Choosing moments to bound the energy of an acyclic C₁₄H₁₆ non-Kekulé diradical in the Pariser–Parr–Pople model

The molecule is C₁₄H₁₆, with the SMILES [CH2]C(=C)C(=C)C(=CC=CC=C)C([CH2])=C. Its 14 carbons, numbered in that order, have one π orbital each, and the 13 bonds are 1–2–3, 4–5, 6–7–8–9–10–11, 12–13, 2–4, 4–6, 6–12 and 12–14. The Hamiltonian is H = −t Σ hᵢⱼ + U Σ nᵢ↑nᵢ↓ + Σ Vᵢⱼ(nᵢ − 1)(nⱼ − 1), where hᵢⱼ = Σσ (c†ᵢσ cⱼσ + h.c.) hops along a bond. Here t = 2.4 eV and U = 11.13 eV. The geometry is idealized as flat, with bonds of 1.4 Å and 120° angles; 1–2–4–6, 2–4–6–12, 4–6–7–8, 4–6–12–14, 6–7–8–9, 7–8–9–10 and 8–9–10–11 are trans. The last sum has each pair of atoms once. At r Å apart, Vᵢⱼ is the Mataga–Nishimoto form U/(1 + Ur/14.4) rounded to 0.01 eV, which at the shortest distances gives 5.35 eV at 1.40 Å, 3.87 eV at 2.425 Å and 3.52 eV at 2.80 Å.

E₀ is the lowest energy of this finite lattice model with 14 π electrons. Which of 10 families of constraints raise a lower bound on it most?

Bounds are rounded outwards (lower ones down, upper ones up), and in the table of candidates, shares between 1.5% and 2% are rounded down. Unless stated otherwise, gaps and percentages come from the printed numbers.

The Hückel levels are ±5.415, ±4.244, ±3.919, ±2.720, ±2.052, ±0.760 and 0 (twice) eV, so 14 free electrons leave an open shell, with two in the two orbitals at 0 eV, at a total of −38.22 eV. With the interaction, the best determinant found, which breaks spin symmetry with |n↑ − n↓| up to 0.78, gives E₀ ≤ −20.586 eV, and a matrix-product state of bond dimension 200 gives E₀ ≤ −22.919 eV. Their difference, 2.333 eV, serves as the correlation energy.

A ground state makes the matrix ⟨A†B⟩ positive semidefinite for A, B in any list of operators, and has ⟨A†(Σnᵢ − 14)⟩ = 0, so the least ⟨H⟩ under these conditions is a lower bound. The first list has 1, cᵢσ, nᵢ, nᵢ↑nᵢ↓, cᵢ↑cᵢ↓, the spins Sᵢ and their adjoints. Averaging over spin rotations and particle–hole conjugation leaves 427 unknown moments, and the bound is −38.221 eV, which up to rounding is no better than dropping the interaction. No state has the optimal moments found. They make atom 2 empty, single and double with probabilities p₀ = 0.000, p₁ = 1.000 and p₂ = 0.000, for which Cauchy–Schwarz limits √(⟨h₁₂⟩² + ⟨h₂₃⟩² + ⟨h₂₄⟩²) to √(8p₁)(√p₀ + √p₂) = 0.00, yet they have √(1.322² + 1.322² + 0.702²) = 2.00.

At atom 2 the equations of motion are
  [c₂↑, H] = −2.4c₁↑ − 2.4c₃↑ − 2.4c₄↑ + 11.13n₂↓c₂↑ + φc₂↑,
  [n₂↓c₂↑, H] = 11.13n₂↓c₂↑ + φn₂↓c₂↑ − 2.4(n₂↓c₁↑ − S⁻₂c₁↓ + c†₁↓c₂↑c₂↓) − 2.4(n₂↓c₃↑ − S⁻₂c₃↓ + c†₃↓c₂↑c₂↓) − 2.4(n₂↓c₄↑ − S⁻₂c₄↓ + c†₄↓c₂↑c₂↓),
where φ = 5.35(n₁ − 1) + 5.35(n₃ − 1) + 5.35(n₄ − 1) + 3.87(n₅ − 1) + … is the potential of the other atoms.
They suggest some of these 10 candidates, each taken together with adjoints, spin-rotated images and i ↔ j:
- Hubbard operators: nᵢ↓cᵢ↑ on the 14 atoms
- hops: Σσ c†ᵢσ cⱼσ on the 13 bonds
- singlet pairs: cᵢ↑cⱼ↓ − cᵢ↓cⱼ↑ on the 13 bonds
- spin-dressed electrons: Sᶻᵢcⱼ↑ + S⁻ᵢcⱼ↓ on the 13 bonds
- pair-dressed holes: c†ⱼ↓cᵢ↑cᵢ↓ on the 13 bonds
- spin-3/2 operators: S⁺ᵢcⱼ↓ on the 13 bonds
- electron triples: cᵢ↑cᵢ↓cⱼ↑ on the 13 bonds
- distant spin dressings: Sᶻᵢcₖ↑ + S⁻ᵢcₖ↓ on the 16 pairs i, k two bonds apart
- distant pair dressings: c†ₖ↓cᵢ↑cᵢ↓ on the 16 pairs i, k two bonds apart
- two-site density matrices: ρ ⪰ 0 on the 13 bonds

Each round tries every candidate left. The table gives the share of the remaining gap that it closes, and the best is kept. A row ends when its family is kept, and too large means over 3500 moments. Nothing tried in round 6 reaches 2%, so we stop there. Figures for sets whose bounds aren't printed use unrounded values.

candidate | round 1 | round 2 | round 3 | round 4 | round 5 | round 6
Hubbard operators | 73%
hops | 48% | 18% | 38%
singlet pairs | 44% | 0% | 4% | 26% | 1% | 0.4%
spin-dressed electrons | 0% | 30%
pair-dressed holes | 45% | 5% | 1.7% | 37%
spin-3/2 operators | 0% | 0% | 7% | 14% | 27% | <0.1%
electron triples | 0% | 4% | 14% | 8% | 3% | 1%
distant spin dressings | 0% | 28% | 17% | 29% | 49%
distant pair dressings | 0% | 12% | 10% | 8% | 15% | too large
two-site density matrices | 33% | 4% | 14% | 24% | 0.4% | 1%

round | added | moments | largest block | seconds for the kept set | E₀ ≥ | gap/correlation energy
1 | Hubbard operators | 560 | 28 | 0.08 | −27.034 | 176%
2 | spin-dressed electrons | 1012 | 54 | 0.3 | −25.788 | 123%
3 | hops | 1324 | 54 | 0.7 | −24.693 | 76%
4 | pair-dressed holes | 2008 | 80 | 2.0 | −24.041 | 48%
5 | distant spin dressings | 3224 | 112 | 6.9 | −23.496 | 25%

The spin-dressed electrons work together with the Hubbard operators: they raise the bound by under 0.001 eV in round 1, but by 1.246 eV in round 2. Once the Hubbard operators are in, the gain from hops falls from 7.324 eV to 0.721 eV. Leaving one family out of the final set multiplies its gap by 1.58 (Hubbard operators), 2.7 (spin-dressed electrons), 4.1 (hops), 2.2 (pair-dressed holes) and 1.94 (distant spin dressings).

Here are some uncertified moments of the optima found, beside the trial state's. Spin correlations are left out where the energy needn't fix them yet.

moment | round 1 | round 2 | round 5 | trial state
⟨n₁↑n₁↓⟩ | 0.071 | 0.087 | 0.088 | 0.088
⟨n₂↑n₂↓⟩ | 0.173 | 0.175 | 0.165 | 0.167
⟨n₃↑n₃↓⟩ | 0.074 | 0.089 | 0.089 | 0.088
⟨n₄↑n₄↓⟩ | 0.165 | 0.176 | 0.161 | 0.162
⟨n₅↑n₅↓⟩ | 0.092 | 0.114 | 0.109 | 0.114
⟨n₆↑n₆↓⟩ | 0.151 | 0.170 | 0.159 | 0.160
⟨n₇↑n₇↓⟩ | 0.138 | 0.157 | 0.143 | 0.147
⟨h₁₂⟩ | 1.210 | 1.169 | 1.157 | 1.163
⟨h₂₃⟩ | 1.221 | 1.185 | 1.160 | 1.165
⟨h₂₄⟩ | 0.764 | 0.779 | 0.699 | 0.646
⟨h₄₅⟩ | 1.369 | 1.402 | 1.388 | 1.452
⟨h₄₆⟩ | 0.909 | 0.870 | 0.824 | 0.744
⟨h₆₇⟩ | 1.145 | 1.214 | 1.233 | 1.288
⟨h₆,₁₂⟩ | 0.828 | 0.839 | 0.770 | 0.693
⟨S₁·S₂⟩ | – | −0.299 | −0.291 | −0.296
⟨S₂·S₃⟩ | – | −0.302 | −0.293 | −0.297
⟨S₂·S₄⟩ | – | −0.123 | −0.101 | −0.082
⟨S₄·S₅⟩ | – | −0.368 | −0.391 | −0.417
⟨S₄·S₆⟩ | – | −0.165 | −0.145 | −0.113
⟨S₆·S₇⟩ | – | −0.278 | −0.324 | −0.330

With the multipliers checked in interval arithmetic, the families kept give −23.496 ≤ E₀ ≤ −22.919 eV. For the plain Hubbard model on the same graph, in units of t, here is the bracket with the first list and Hubbard operators, and the share of it that one more family closes.

model | Hubbard, U = 1t | Hubbard, U = 2t | Hubbard, U = 4t
E₀ ≤ | −12.964 | −10.572 | −7.278
E₀ ≥ | −13.326 | −11.355 | −8.581
hops | 0% | 0% | 0%
singlet pairs | 0% | 0% | 0%
spin-dressed electrons | 61% | 59% | 57%
pair-dressed holes | 12% | 10% | 8%
spin-3/2 operators | 0% | 0% | 0%
electron triples | 0% | 0% | 0%
distant spin dressings | 63% | 52% | 35%
distant pair dressings | 17% | 8% | 3%
two-site density matrices | 0% | 0% | 0%